Bounds on the magnetization curve of the mixed-spin (1, 1/2) Heisenberg antiferromagnet on the dice lattice

Spins 1 (A sites) and 1/2 (B sites) sit on the infinite dice lattice (the dual of the tiling 3.6.3.6). Its 2D cell has three sites (A, B1, B2), and B1(1,0) is B1 shifted by (1,0) cells. Each cell's six bonds are equivalent, with J = 1: A–B1, A–B1(1,0), A–B1(0,1), A–B2, A–B2(−1,0), A–B2(0,−1).
H = Σ J Sᵢ·Sⱼ − h Σ Sᶻᵢ counts each bond once, with ħ = 1. Bound the ground-state energy per site e at every h ≥ 0, and the field h* at which all spins become polarized.

Decimal bounds and ranges are rounded outwards (lower ends down, upper ends up). Gaps come from the rounded bounds.

Let c be the mean of ⟨S·S⟩ over the bonds, and m that of ⟨Sᶻ⟩, which by site letter is m = (1/3)m(A) + (2/3)m(B). Then e = 2c − hm. A piece with total spin T has Tᶻ ≤ T, so any rising line under its levels, plotted against T, is an operator inequality in Tᶻ. Averaged over the piece's symmetry copies, it holds for these means in any state. S₁, S₂, … are a piece's spins as listed, and a sum of spins shares its letter with its quantum number.

The bond B1–A has levels −1, 1/2 at T = 1/2, 3/2, so c ≥ max[−1, (3/2)m(A) + (3/2)m(B) − 7/4].
(a) On the square {B2, B1(1,0), A, A(1,0)} (opposite corners first), K = S₁+S₂, L = S₃+S₄ and T = K+L give K·L = (1/2)T(T+1) − (1/2)L(L+1) − (1/2)K(K+1). Its lowest level for each T is −2, −3, −1, 2 at T = 0, 1, 2, 3, and Tᶻ averages to 2m(A) + 2m(B). So
  4c ≥ max[−3, 4m(A) + 4m(B) − 5, 6m(A) + 6m(B) − 7].
(b) On the three-arm star {B1, A, A(−1,0), A(0,−1)}, K = S₂+S₃+S₄ and T = S₁+K give S₁·K = (1/2)T(T+1) − (1/2)K(K+1) − 3/8. Its lowest level for each T is −1, −3/2, −2, 3/2 at T = 1/2, 3/2, 5/2, 7/2, and Tᶻ averages to 3m(A) + m(B). So
  3c ≥ max[−2, (21/2)m(A) + (7/2)m(B) − 43/4].

Minimizing e under these, with c ≤ 1/2, |m(A)| ≤ 1 and |m(B)| ≤ 1/2, gives a broken line:
h | optimal c | optimal m(A), m(B) | e ≥
0 to 6 | −2/3 | 1/12, 1/2 | −4/3 − (13/36)h
6 to 9 | −1/4 | 1/2, 1/2 | −1/2 − (1/2)h
above 9 | 1/2 | 1, 1/2 | 1 − (2/3)h
As e is concave in h, and its slope is at least −2/3, only the corners need proof, each by a positive combination of the inequalities:
  h = 0: e = 2c ≥ −4/3
  h = 6: e = 2(−m(B)) + 2(c − m(A) − m(B)) ≥ −1 − 5/2 = −7/2
  h = 9: e = 3(−m(B)) + (2c − 3m(A) − 3m(B)) ≥ −3/2 − 7/2 = −5

Trial states give upper bounds. In the cone state the spins have azimuth 0° at A, 180° at B1, 180° at B2 in every cell, and one polar angle θ. So e ≤ −sin²θ + cos²θ − (2/3)h cos θ, which is least at cos θ = (1/6)h, up to 1.
State 1 has A down and the rest up: c = −1/2 and m = 0, so e ≤ −1.
State 2 has all spins up: c = 1/2 and m = 2/3, so e ≤ 1 − (2/3)h.

The pieces are added one at a time below. Gaps are relative to 1.000, the size of the trial energy at h = 0. The last column is what the inequalities allow once e is at most the trial energy, before that is rounded.
h | e ≥ from bonds | with (a) | with (b) | e ≤ | gap | m over its saturated value
0 | −2.000 | −1.500 | −1.334 | −1.000 (state 1) | 33% | ≤ 0.63
2 | −2.667 | −2.167 | −2.056 | −1.222 (cone) | 83% | ≤ 0.81
4 | −3.334 | −2.834 | −2.778 | −1.888 (cone) | 89% | 0.20 to 0.94
6 | −4.000 | −3.500 | −3.500 | −3.000 (state 2) | 50% | 0.41 to 1.00
8 | −4.667 | −4.500 | −4.500 | −4.333 (state 2) | 17% | 0.62 to 1.00

Above h = 9 the lower bound equals the polarized state's energy, so h* ≤ 9. The cone is lower than that state up to h = 6. So 6.000 ≤ h* ≤ 9.000.